Entropy of a five-state model with exclusions on the square lattice

Each site of the infinite square lattice is in one of the states a, b, c, d, e. Nearest neighbours must form one of the pairs aa, ab, ac, ad, bc, de, in either order. All allowed configurations have weight 1. Bound κ = lim Z^(1/N), where Z sums these weights on a rectangle of N sites with free boundaries. The entropy per site is ln κ.

Bounds are rounded outwards (lower ones down, upper ones up). Gaps and percentages come from the printed numbers.

Let λₙ and μₙ be the growth factors of Z per row on an open strip and on a cylinder, with rows of n sites. Building Z column by column instead uses a matrix S that is symmetric, because the weights are mirror symmetric. Rayleigh's principle for S, with half of a strip as trial vector, gives κ^(n−m) ≥ λₙ/λₘ for odd m < n, and tr Sⁿ gives κⁿ ≤ μₙ for even n (Calkin–Wilf).

Each growth factor is the top eigenvalue of a transfer matrix T. Rows equivalent under spatial symmetry or exchanging b with c form one class. Entry (i, j) sums the weights of all rows of class j that can follow one of class i. Rows that are forbidden, or that nothing can follow, are left out.

Strip of 1, on a, b, d, e: T = [1 2 1 0; 1 1 0 0; 1 0 0 1; 0 0 1 0] has the characteristic factor x³ − x² − 4x − 1, so λ₁ ≈ 2.6511.
Strip of 2, on aa, ab, ad, bc, de: T = [1 4 2 2 0; 1 3 1 1 0; 1 2 1 0 1; 1 2 0 1 0; 0 0 1 0 1] has the characteristic factor x⁴ − 7x³ + 5x² + 11x − 6, so λ₂ ≈ 5.8551. Closing it changes nothing, so μ₂ = λ₂.
Strip of 3, on aaa, aab, aad, aba, abc, ada, ade, bab, bac, bad, bcb, dad, ded, ede: T = [1 4 2 2 4 1 0 2 2 4 2 1 0 0; 1 3 1 2 3 1 0 1 1 1 1 0 0 0; 1 2 1 2 2 1 1 0 0 0 0 0 0 0; 1 4 2 1 2 0 0 2 2 4 1 1 0 0; 1 3 1 1 2 0 0 1 1 1 1 0 0 0; 1 4 2 0 0 0 0 2 2 4 0 1 1 0; 0 0 1 0 0 0 0 0 0 2 0 1 1 0; 1 2 0 2 2 1 0 1 0 0 1 0 0 0; 1 2 0 2 2 1 0 0 1 0 0 0 0 0; 1 1 0 2 1 1 1 0 0 0 0 0 0 0; 1 2 0 1 2 0 0 1 0 0 1 0 0 0; 1 0 0 2 0 1 2 0 0 0 0 0 0 1; 0 0 0 0 0 1 2 0 0 0 0 0 0 1; 0 0 0 0 0 0 0 0 0 0 0 1 1 0] maps (243, 164, 114, 191, 129, 151, 27, 119, 111, 83, 93, 63, 16, 6) to (3217, 2175, 1503, 2524, 1704, 1998, 359, 1574, 1473, 1096, 1232, 836, 211, 79), so 79/6 ≤ λ₃ ≤ 359/27. Numerically, λ₃ ≈ 13.232.
Cylinder of 3, on aaa, aab, aad, abc: T = [1 6 3 6; 1 5 2 4; 1 4 2 2; 1 4 1 3] has the characteristic factor x² − 11x + 1, so μ₃ = (11 + 3√13)/2 ≈ 10.908.
Cylinder of 4, on aaaa, aaab, aaad, aabc, abab, abac, abad, abcb, adad, aded, bcbc, dede: T = [1 8 4 8 4 4 8 8 2 0 2 0; 1 7 3 6 3 3 5 5 1 0 1 0; 1 6 3 4 2 2 4 2 1 1 0 0; 1 6 2 5 2 2 2 4 0 0 1 0; 1 6 2 4 3 2 4 4 1 0 1 0; 1 6 2 4 2 3 4 2 1 0 0 0; 1 5 2 2 2 2 4 1 1 1 0 0; 1 5 1 4 2 1 1 4 0 0 1 0; 1 4 2 0 2 2 4 0 1 2 0 1; 0 0 1 0 0 0 2 0 1 2 0 1; 1 4 0 4 2 0 0 4 0 0 1 0; 0 0 0 0 0 0 0 0 1 2 0 1] maps (202, 150, 111, 111, 121, 111, 90, 89, 73, 15, 72, 4) to (5384, 3987, 2969, 2951, 3214, 2954, 2397, 2378, 1955, 398, 1916, 107), so 398/15 ≤ μ₄ ≤ 1955/73. Numerically, μ₄ ≈ 26.623.

Each eigenvalue lies between a Rayleigh quotient and the largest ratio (Tv)ᵢ/vᵢ of a positive vector (Collatz–Wielandt), and what follows uses those enclosures unrounded, or the exact values. The table takes the best m, and gives the least gap so far in ln κ over the entropy, Δ ≈ 0.815 per site. The time at n = 5 includes finding μ₅.
n | m | κ ≥ | κ ≤ | gap/Δ | time
2 | 1 | 2.2085 | 2.4198 | 11% | <0.01 s
3 | 1 | 2.2341 | – | 9.8% | <0.01 s
4 | 3 | 2.2590 | 2.2716 | 0.68% | 0.02 s
5 | 3 | 2.2593 | – | 0.67% | 0.06 s
6 | 5 | 2.2595 | 2.2611 | 0.087% | 0.5 s
7 | 5 | 2.2595 | – | 0.087% | 0.5 s
8 | 7 | 2.25956 | 2.25979 | 0.012% | 16 s

Parity matters here: λ₃/λ₂ = 2.26000 exceeds κ and μ₃^(1/3) = 2.218 is below κ.

Altogether 0.815170 ≤ ln κ ≤ 0.815272. Averaging each interaction independently, like Pauling, gives κ ≈ 5 × (11/25)² = 0.96800, whose logarithm lies 104% of Δ below the lower bound.